Gap of a frustration-free condensate with 5 modes

N bosons with annihilators a, b, c, d, e have the Hamiltonian H/N, where H = 2B₁†B₁ + B₂†B₂ + B₃†B₃ + B₄†B₄ + B₅†B₅ + 2B₆†B₆ + B₇†B₇ + 2B₈†B₈ and
B₁ = a² − ab
B₂ = a² − b²
B₃ = ab − b²
B₄ = ae − be
B₅ = ae − cd
B₆ = bd − c²
B₇ = be − cd
B₈ = ce − d²
Bound the least nonzero level Δ as N → ∞.

All bounds are rounded outwards (lower ones down, upper ones up). The percentage width comes from the printed bounds.

H is a sum of positive terms hᵢⱼ, one for each pair of particles. On monomials in the creation operators it acts by differentiation, and is an integer matrix. It conserves n(c) + 2n(d) + 3n(e). Two particles: H = [[6,−2,−2], [−4,3,−2], [−2,−1,4]] on a²,ab,b²; H = [[2,−1,−1], [−1,2,−1], [−1,−1,2]] on ae,be,cd; H = [[2,−4], [−2,4]] on bd,c²; H = [[2,−4], [−2,4]] on ce,d²; and H = 0 on any other pair. So a pair term has norm 8.

Upper bounds. A condensate φ on which every B vanishes has zero energy. Move one boson to an eigenvector of the weighted sum of ∇B∇Bᵀ/|φ|². That state is an eigenstate of H/N up to an error of order 1/√N, so each nonzero eigenvalue x is at least Δ. A search for condensates with low x gave these examples. By amplitudes a:b:c:d:e,
0:0:0:0:1 has [[2,−1,0,0,0], [−1,2,0,0,0], [0,0,2,0,0], [0,0,0,0,0], [0,0,0,0,0]], x²(x − 1)(x − 2)(x − 3) = 0, so Δ ≤ 1.
1:1:0:0:0 has [[7,−7,0,0,0], [−7,7,0,0,0], [0,0,0,0,0], [0,0,0,2,0], [0,0,0,0,2]]/2, x²(x − 1)²(x − 7) = 0, so Δ ≤ 1.
27:27:9:3:1 has [[5105,−5104,−3,−9,27], [−5104,5123,−111,153,27], [−3,−111,668,−930,−144], [−9,153,−930,1692,−594], [27,27,−144,−594,1620]]/1549, so Δ ≤ 0.9690.
1:1:1:1:1 has [[9,−8,−1,−1,1], [−8,11,−5,1,1], [−1,−5,12,−6,0], [−1,1,−6,12,−6], [1,1,0,−6,4]]/5, x²(5x − 16)(25x² − 160x + 221) = 0, so Δ ≤ (16 − √35)/5 ≤ 2.017.
1:1:2:4:8 has [[135,−71,−32,−16,8], [−71,167,−64,−8,8], [−32,−64,192,−120,24], [−16,−8,−120,138,−36], [8,8,24,−36,10]]/86, x²(79507x³ − 593529x² + 1377505x − 973675) = 0, so Δ ≤ 1.351.

Lower bounds. H² sums products of pair terms that coincide (≥ 0), share one particle (T) or are disjoint (R ≥ 0). If T + tR ≥ κH for n particles and some fixed t, averaging over the n-subsets of N particles gives T + tR(n − 3)/(N − 3) ≥ κH(N − 2)/(n − 2). For large N the left side is at most H², so Δ ≥ κ/(n − 2). For n = 3, κ is the least generalized eigenvalue away from the zero mode. On the worst classes of connected states on which H acts:
a²c,abc,b²c: H = [[6,−2,−2], [−4,3,−2], [−2,−1,4]], T = [[0,0,0], [0,0,0], [0,0,0]], κ² = 0, κ = 0
a²d,abd,ac²,b²d,bc²: H = [[6,−2,0,−2,0], [−4,5,−4,−2,0], [0,−2,4,0,0], [−2,−1,0,8,−4], [0,0,0,−4,4]], T = [[0,−4,8,−8,8], [−8,12,−12,−12,8], [8,−6,0,4,0], [−8,−6,4,40,−24], [8,4,0,−24,8]], (κ + 2)(κ³ − 4κ² − 14κ + 40) = 0, κ = −3.442
a²e,abe,acd,b²e,bcd,c³: H = [[10,−3,−1,−2,0,0], [−6,7,−1,−4,−1,0], [−2,−1,2,0,0,0], [−2,−2,0,8,−1,0], [0,−1,0,−2,4,−12], [0,0,0,0,−2,12]], T = [[64,−27,−6,−8,5,0], [−54,46,0,−34,−4,12], [−12,0,1,8,1,0], [−8,−17,4,44,−7,12], [10,−4,1,−14,25,−120], [0,2,0,4,−20,96]], 59κ⁵ − 1215κ⁴ + 7611κ³ − 9227κ² − 36930κ + 29790 = 0, κ = −1.875
ace,ad²,bce,bd²,c²d: H = [[4,−4,−1,0,−2], [−2,4,0,0,0], [−1,0,4,−4,−2], [0,0,−2,8,−4], [−1,0,−1,−4,8]], T = [[9,−8,−3,12,−16], [−4,0,2,0,4], [−3,4,9,−16,0], [6,0,−8,40,−36], [−8,4,0,−36,48]], 5κ⁴ − 44κ³ + 42κ² + 199κ − 280 = 0, κ = −2.111
ade,bde,c²e,cd²: H = [[2,−1,0,−2], [−1,4,−4,−2], [0,−2,8,−4], [−1,−1,−4,8]], T = [[1,−1,12,−12], [−1,9,−16,0], [6,−8,40,−36], [−6,0,−36,48]], 5κ³ − 44κ² + 62κ + 33 = 0, κ = −0.4084
ae²,be²,cde,d³: H = [[4,−2,−1,0], [−2,4,−1,0], [−2,−2,4,−12], [0,0,−2,12]], T = [[10,−8,−3,12], [−8,10,−3,12], [−6,−6,26,−120], [4,4,−20,96]], (κ − 3)(κ² − 9κ + 4) = 0, κ = (9 − √65)/2
ce²,d²e: H = [[4,−4], [−4,4]], T = [[8,−8], [−8,8]], κ = 2
That proves nothing.
For n = 4, t = 1, κ is the least generalized eigenvalue away from the zero mode. On the worst classes of connected states on which H acts:
a³d,a²bd,a²c²,ab²d,abc²,b³d,b²c²: H = [[18,−4,0,−2,0,0,0], [−12,14,−4,−6,0,−6,0], [0,−2,10,0,−2,0,−2], [−6,−6,0,14,−4,−6,0], [0,0,−4,−4,7,0,−2], [0,−2,0,−2,0,18,−4], [0,0,−2,0,−1,−6,8]], T + R = [[240,−84,16,−24,8,36,0], [−252,202,−72,−94,32,−108,32], [24,−36,48,20,−16,24,−16], [−72,−94,40,188,−60,−138,32], [24,32,−32,−60,32,36,−16], [36,−36,16,−46,12,270,−80], [0,16,−16,16,−8,−120,48]], 181κ⁶ − 9081κ⁵ + 164721κ⁴ − 1289928κ³ + 4061296κ² − 4146816κ − 204800 = 0, κ = −0.04717
the 9 states connected to a³e: κ = −0.2105
the 9 states connected to a²ce: κ = −0.2932
the 8 states connected to a²de: κ = −0.2263
the 9 states connected to a²e²: κ = 0.3750
That proves nothing.

Lower bounds on Δ as n grows. Knabe's version uses only the n-particle gap ε and the pair term's norm, and the other columns are κ/(n − 2):
n | largest matrix | gap ε of H ≥ | Knabe (ε − 8)/(n − 2) | t = 0 | t = 1 | t = 100 | seconds
3 | 6 | 1.627 | none | fails (≈ −3.4) | fails (≈ −3.4) | fails (≈ −3.4) | 0.04
4 | 9 | 3.829 | none | fails (≈ −1.1) | fails (≈ −0.15) | fails (≈ −0.022) | 0.04
5 | 15 | 5.071 | none | fails (≈ −0.061) | 0.463 | 0.534 | 0.09
7 | 29 | 6.693 | none | 0.571 | 0.682 | 0.682 | 0.2
10 | 66 | 9.289 | 0.161 | 0.729 | 0.742 | 3/4 | 0.7
15 | 178 | 13.67 | 0.436 | 0.763 | 0.771 | 0.782 | 2

So 0.782 ≤ Δ ≤ 0.9690, a width of 19% of the upper bound. A worst state (uncertified) at n = 15, t = 100 has mean composition 46:45:4:<1:5%, against 47:47:5:1:<1% for the best condensate above.